The order of the low levels of BLiH⁷⁺ (line with spacings R and 3R/2, R = 0.8 bohr)

Two electrons move in the continuum around fixed nuclei: H, B and Li lie on a line in that order, with spacings R and 3R/2, where R = 0.8. In atomic units Ĥ = h₁ + h₂ + 1/r₁₂, with h = −∇²/2 − 1/r_H − 5/r_B − 3/r_Li. Energies omit the nuclear repulsion, 5/0.8 + 15/1.2 + 3/2 = 20.25. The point group is C∞v, of whose rotations about the z axis only multiples of 45° are used to sort the states. Levels are numbered 1¹Σ⁺, 2¹Σ⁺, … in each sector. How much of their order can be proved?

Bounds are rounded outwards (lower ones down, upper ones up). Gaps come from the printed numbers.

The states of h below −1.82 are counted by the eigenvalues above 1 of its Birman–Schwinger kernel. Expanding that in 1950 Sturmians, with a bound on the rest, shows that eigenvalue number 32 is at most 0.977, so there are only 31: 11×σ + 6×π + 3×δ + φ. Gaussian orbitals |i⟩ approximate those, and 4×σ + 2×π more allow for correlation. Bounds on their residuals prove h ≥ Σ eᵢ|i⟩⟨i| − 1.82(1 − P), where P projects on all 39. These are the main ones used below, with their radius about the centre of charge, their mean inverse distance from each kind of centre (which shows where they sit) and their e:

orbital | √⟨r²⟩ | ⟨1/r_H⟩ | ⟨1/r_B⟩ | ⟨1/r_Li⟩ | e
1σ | 0.463 | 1.25 | 5.00 | 0.84 | −16.264
2σ | 0.930 | 0.57 | 1.02 | 2.91 | −9.298
3σ | 1.16 | 1.90 | 1.47 | 0.70 | −6.458
1π | 0.963 | 0.89 | 1.38 | 0.82 | −6.306
4σ | 1.1 | 0.72 | 1.37 | 1.30 | −5.525
2π | 1.4 | 0.70 | 0.85 | 0.96 | −4.307
5σ | 1.7 | 0.60 | 0.71 | 0.93 | −4.078
1δ | 1.6 | 0.61 | 0.76 | 0.63 | −3.617
3π | 2.0 | 0.61 | 0.74 | 0.52 | −3.320
6σ | 2.1 | 0.82 | 0.76 | 0.52 | −3.200

Without repulsion a configuration has its bare energy, the sum of its e. A state with an electron outside P is only known to lie above −16.264 − 1.82 = −18.084, a ceiling on every bound from these orbitals. Bazley's projection restores part of the repulsion: by Cauchy–Schwarz, 1/r₁₂ is at least the operator that is (Q r₁₂ Q)⁻¹ on a set Q of configurations and 0 elsewhere, so that replacement lowers every level. Here Q holds all 1521 products, and the true Ĥ in the same space gives upper bounds (46 s). Each gap is relative to the level's distance below the one-electron ion at −16.256.

level | leading configuration (uncertified) | its bare energy | lower | upper | gap
1¹Σ⁺ | (1σ)² 98% | −16.264 − 16.264 = −32.528 | −29.840 | −29.537 | 2.3%
1³Σ⁺ | 1σ 2σ over 99% | −16.264 − 9.298 = −25.562 | −24.656 | −24.634 | 0.26%
2¹Σ⁺ | 1σ 2σ 98% | −16.264 − 9.298 = −25.562 | −24.595 | −24.554 | 0.49%
2³Σ⁺ | 1σ 3σ 98% | −16.264 − 6.458 = −22.722 | −21.574 | −21.537 | 0.70%
1³Π | 1σ 1π 98% | −16.264 − 6.306 = −22.570 | −21.423 | −21.386 | 0.72%
3¹Σ⁺ | 1σ 3σ 97% | −16.264 − 6.458 = −22.722 | −21.414 | −21.318 | 1.9%
1¹Π | 1σ 1π 96% | −16.264 − 6.306 = −22.570 | −21.317 | −21.241 | 1.5%
3³Σ⁺ | 1σ 4σ 98% | −16.264 − 5.525 = −21.789 | −20.789 | −20.751 | 0.85%
4¹Σ⁺ | 1σ 4σ 94% | −16.264 − 5.525 = −21.789 | −20.653 | −20.553 | 2.3%
2³Π | 1σ 2π 97% | −16.264 − 4.307 = −20.571 | −19.797 | −19.761 | 1.0%
2¹Π | 1σ 2π 96% | −16.264 − 4.307 = −20.571 | −19.776 | −19.726 | 1.4%
4³Σ⁺ | 1σ 5σ 96% | −16.264 − 4.078 = −20.342 | −19.724 | −19.695 | 0.84%
5¹Σ⁺ | 1σ 5σ 94% | −16.264 − 4.078 = −20.342 | −19.705 | −19.662 | 1.3%
1³Δ | 1σ 1δ 97% | −16.264 − 3.617 = −19.881 | −19.203 | −19.150 | 1.8%
1¹Δ | 1σ 1δ 97% | −16.264 − 3.617 = −19.881 | −19.202 | −19.145 | 2.0%
3³Π | 1σ 3π 95% | −16.264 − 3.320 = −19.584 | −18.949 | −18.914 | 1.3%
3¹Π | 1σ 3π 92% | −16.264 − 3.320 = −19.584 | −18.918 | −18.864 | 2.1%
5³Σ⁺ | 1σ 6σ 84% | −16.264 − 3.200 = −19.464 | −18.836 | −18.807 | 1.1%

The same calculation puts every other level at −18.790 or above, so exactly 5·1 + 4·2 + 5·3 + 4·6 = 52 states lie lower, counting each level's spin and spatial degeneracy. The proved order is 1¹Σ⁺ < 1³Σ⁺ < 2¹Σ⁺ < 2³Σ⁺ < {1³Π, 3¹Σ⁺} < 1¹Π < 3³Σ⁺ < 4¹Σ⁺ < {2³Π, 2¹Π} < {4³Σ⁺, 5¹Σ⁺} < {1³Δ, 1¹Δ} < {3³Π, 3¹Π} < 5³Σ⁺, with overlapping enclosures in braces.

Separate Temple–Lehmann bounds with correlated Gaussians narrow 1¹Σ⁺ to [−29.5525016, −29.5524849], 1³Σ⁺ to [−24.636364, −24.636255], 2¹Σ⁺ to [−24.55818, −24.55773] and 1³Π to [−21.39180, −21.39054].

Where one configuration makes up at least half of both a triplet and a singlet of the same symmetry, the best of these enclosures test Hund's rule. The means are those of the pure configuration in each spin:

configuration | levels | ⟨r₁₂⟩ | ⟨1/r₁₂⟩ | singlet − triplet | lower level
1σ 2σ | 1³Σ⁺, 2¹Σ⁺ | 1.19, 1.16 | 0.937, 1.03 | [0.078075, 0.078634] | triplet
1σ 3σ | 2³Σ⁺, 3¹Σ⁺ | 0.983, 0.928 | 1.21, 1.48 | [0.123, 0.256] | triplet
1σ 1π | 1³Π, 1¹Π | 0.972, 0.908 | 1.23, 1.44 | [0.07354, 0.15080] | triplet
1σ 4σ | 3³Σ⁺, 4¹Σ⁺ | 1.14, 1.12 | 1.05, 1.30 | [0.098, 0.236] | triplet
1σ 2π | 2³Π, 2¹Π | 1.44, 1.43 | 0.820, 0.857 | [−0.015, 0.071] | undecided
1σ 5σ | 4³Σ⁺, 5¹Σ⁺ | 1.80, 1.79 | 0.671, 0.708 | [−0.010, 0.062] | undecided
1σ 1δ | 1³Δ, 1¹Δ | 1.54, 1.54 | 0.751, 0.759 | [−0.052, 0.058] | undecided
1σ 3π | 3³Π, 3¹Π | 1.86, 1.84 | 0.688, 0.750 | [−0.004, 0.085] | undecided